Electron capture from Li²⁺ (n = 3) into Al¹²⁺ (n = 10)

An electron in ℝ³ has H = −½Δ − 13/r_A − 3/r_B in atomic units, with A and B fixed R apart. In ξ = (r_A+r_B)/R and η = (r_B−r_A)/R, the level 11nπ of AlLi¹⁵⁺ has axial angular momentum m = 1, no node in ξ and 9 nodes in η, and 12oπ has one more in η (the names are those of the united atom). How close do their energies E come for 20 ≤ R ≤ 33?

Bounds are rounded outwards (lower ones down, upper ones up). Percentages and the tables' bounds on the gap come from the printed numbers.

A's n = 10 parabolic state with n₁ = 0, n₂ = 8 has E ≈ −0.8450 − 3/R − 360/(13R²) − 253.0/R³, and B's n = 3 state with n₂ = 1 has E ≈ −1/2 − 13/R − 39/(2R²) + 13/R³. To order 1/R these uncertified curves meet at 10/(69/200) = 29.0, and with all their terms at 27.1. Their combinations have 8 + 1 = 9 or 10 nodes in η.

With E = −2p²/R², 2r_Ar_B(H−E) is the sum of X = −∂(ξ²−1)∂ + 1/(ξ²−1) + p²(ξ²−1) − 16Rξ on ξ > 1 and Y = −∂(1−η²)∂ + 1/(1−η²) + p²(1−η²) − 10Rη on |η| < 1. Both levels use X's lowest eigenvalue α, with Y's tenth or eleventh β. Those never coincide, so 11nπ and 12oπ can't cross. As α + β grows with p and vanishes at a level, the level is above a trial energy exactly when α + β > 0 there. On Laguerre and Legendre series, X and Y are diagonal plus a sum of squares. Dropping the squares beyond a cut gives exact floors under α and β, and zeroing the coefficients beyond it gives ceilings.
At R = 26.62 and p = 19.01, 11nπ has α ≤ −373.46 and β ≤ 373.22, so α + β ≤ −0.24, and 12oπ has α ≥ −373.47 and β ≥ 373.69, so α + β ≥ 0.22. In Y, 361.4(1−η²) − 266.2η crests at η = −0.37 with the value 410.4, 37.2 above 11nπ's β ≈ 373.2, so the electron has to tunnel from B to A.

At 26.62, cuts at N Laguerre and L Legendre terms give:
N | L | 11nπ | 12oπ | apart by at least | time
2 | 18 | [−2.29, −0.99] | [−2.03, −0.89] | overlap | 10 ms
2 | 20 | [−1.83, −1.01] | [−1.63, −0.93] | overlap | 10 ms
3 | 23 | [−1.24, −1.01] | [−1.05, −0.98] | overlap | 10 ms
3 | 26 | [−1.037, −1.020] | [−1.021, −1.015] | overlap | 10 ms
3 | 29 | [−1.0220, −1.0208] | [−1.0199, −1.0187] | 0.0009 | 20 ms
4 | 32 | [−1.02098, −1.02096] | [−1.01885, −1.01883] | 0.00211 | 20 ms

From 20 to 33 the two trade places. The last column has each one's probability (uncertified) of being on B's side of the crest in Y's potential.
R | 11nπ | 12oπ | gap ≤ | on B
20 | [−1.215, −1.214] | [−1.124, −1.123] | 0.092 | 0.88, 0.19
26.2 | [−1.0293, −1.0292] | [−1.0243, −1.0242] | 0.0051 | 0.91, 0.09
26.5 | [−1.0231, −1.0230] | [−1.0206, −1.0205] | 0.0026 | 0.69, 0.31
26.62 | [−1.020969, −1.020968] | [−1.018838, −1.018837] | 0.00214 | 0.43, 0.57
26.8 | [−1.0186, −1.0185] | [−1.0157, −1.0156] | 0.0030 | 0.12, 0.88
27 | [−1.0163, −1.0162] | [−1.0117, −1.0116] | 0.0047 | 0.03, 0.96
33 | [−0.972, −0.971] | [−0.914, −0.913] | 0.059 | <0.01, >0.99

A table says nothing between its rows, but the product RE falls as R grows, by the virial theorem. So on a stretch [x, y] the gap is at least (y × 12oπ's floor at y − x × 11nπ's ceiling at x)/y. For instance,
on [31.1, 33], (31.1×0.982 − 33×0.914)/33 ≥ 0.0114;
on [29.8, 31.1], (29.8×0.991 − 31.1×0.94)/31.1 ≥ 0.00957;
on [28.87, 29.8], (28.87×0.999 − 29.8×0.961)/29.8 ≥ 0.00682;
on [26.627, 26.656], (26.627×1.02085 − 26.656×1.01825)/26.656 ≥ 0.00148;
on [26.598, 26.627], (26.598×1.02132 − 26.627×1.01873)/26.627 ≥ 0.00147;
on [26.568, 26.598], (26.568×1.02182 − 26.598×1.01919)/26.598 ≥ 0.00147;
on [21.3, 23], (21.3×1.166 − 23×1.07)/23 ≥ 0.00981;
on [20, 21.3], (20×1.214 − 21.3×1.1)/21.3 ≥ 0.0399.
32 stretches prove a gap of at least 0.00130, 63 stretches (1.7 s) prove 0.00200, and 116 stretches (3.2 s) prove 0.00210. So the least gap is in [0.00210, 0.00214], which fixes it to 1.9%; its top end is 0.43% of Li²⁺'s n = 3 binding energy.

The slopes of the two series differ by 10/R² − 16.4/R³ − 798/R⁴ = 0.0117 at R = 26.6. With that, Landau–Zener theory (no bound) gives even odds of capture in one passage at the radial speed π(0.00214)²/(2 ln 2 × 0.0117) = 0.00089.